12 repelling beads joined by 15 springs

Classical beads a to l move in three dimensions. Each of the springs ab, ah, bc, cd, cl, de, di, ef, fg, gh, gl, hi, ij, jk, kl has the energy r²/2, and each of the 66 pairs of beads adds 1/r, r being their distance. Springs can cross. Enclose the lowest energy E₀.

Bounds are rounded outwards (lower ones down, upper ones up), the best c down, and energies in other dimensions up. Unless stated otherwise, gaps come from the printed bounds, and shares of the gap are rounded so that they add up.

For any w > 0, 1/r ≥ m(w) − wr²/2 with m = (3/2)w^(1/3), and equality at w = 1/r³. Giving each pair a weight w leaves Σ m(w) plus a quadratic form in the positions, with the matrix Ω = L − L(w), where L is the springs' graph Laplacian and L(w) that of the weights. So Ω ⪰ 0 proves E₀ ≥ Σ m(w).

Equal weights. The degrees are 2, 2, 3, 3, 2, 2, 3, 3, 3, 2, 2, 3, and det(λ − L) = λ(λ − 2)(λ² − 5λ + 3)²(λ² − 5λ + 5)²(λ² − 8λ + 14). Its lowest nonzero root, 0.6972, must cover the eigenvalue 12w of L(w), so w = 0.0581 and E₀ ≥ 38.34.

Paths. There are 15, 24, 21, 6 pairs at graph distances D = 1, 2, 3, 4. Try w = c/D³. By Cauchy–Schwarz a pair's r² is at most D times the sum of r² along a shortest path, so it loads each spring there by c/D², shared equally among such paths. The loads, divided by c, are
cd cl di gh gl hi: 1 + 4/4 + 5/9 + (4/3)/16 = 2.6389
ah bc de fg ij kl: 1 + 3/4 + (13/3)/9 + 2/16 = 2.3565
ab ef jk: 1 + 2/4 + (7/3)/9 + (4/3)/16 = 1.8426
Loads up to 1 keep Ω ⪰ 0, so c ≈ 0.3789. The unrounded c gives m ≈ 1.0855, 0.5427, 0.3618, 0.2714 and E₀ ≥ 38.53. Testing Ω directly allows c = 0.5181, for 42.76.

Free weights. E is convex in the Gram matrix of the beads, so its minimum in 11 dimensions is easy to find, and its unrounded distances give the best w, here rounded down.
pairs | D | r | w | m | r in 3D
ab ef jk | 1 | 1.243 | 0.52 | 1.2062 | 1.16–1.29
ah bc de fg ij kl | 1 | 1.428 | 0.343 | 1.0500 | 1.37–1.46
cd cl di gh gl hi | 1 | 1.492 | 0.301 | 1.0053 | 1.16–1.85
ac bh df eg ik jl | 2 | 2.134 | 0.102 | 0.7008 | 1.85–2.26
ag ai bd bl ce ck dj ei fh fl gk hj | 2 | 2.544 | 0.0607 | 0.5895 | 2.07–3.01
cg ci dh dl gi hl | 2 | 2.068 | 0.113 | 0.7252 | 1.58–2.41
ad al bg bi cf cj dk eh el fi gj hk | 3 | 2.780 | 0.0465 | 0.5394 | 2.35–3.18
af aj be bk ej fk | 3 | 3.529 | 0.0227 | 0.4247 | 3.35–4.11
ch dg il | 3 | 2.025 | 0.12 | 0.7399 | 1.54–2.30
ae ak bf bj ek fj | 4 | 3.637 | 0.0207 | 0.4119 | 3.44–3.97
Ω has the diagonal 0.734, 0.734, 1.393, 1.393, 0.734, 0.734, 1.393, 1.393, 1.393, 0.734, 0.734, 1.393, and exact elimination finds only the positive pivots 0.734, 0.420, 0.548, 0.762, 0.309, 0.238, 0.02, 0.01, 0.233, 0.009, 0.008. So E₀ ≥ 45.29. Weights of 14 digits (0.01 s) give 45.32, and with the best of 150 descents in 3D,
45.32 ≤ E₀ ≤ 46.18.

Relative to the upper bound, the gap is 17% with equal weights, 17% with paths, 7.4% with the best c and 1.9% with free weights. The relaxed optimum spans 4 dimensions (numerically), with Σx² = 13.3, 13.3, 4.23, 4.23 along its principal axes. The trial has Σx² = 16.3, 14.4, 5.77. Of the gap, from unrounded values, 15.8% is the quadratic form Ω, and the tangents lose 84.2%, led by the rows of cd (23.2%), cg (16.6%) and ch (13.3%). The best energies found in 1D (64.17) and in 2D (47.99) obey the same bound.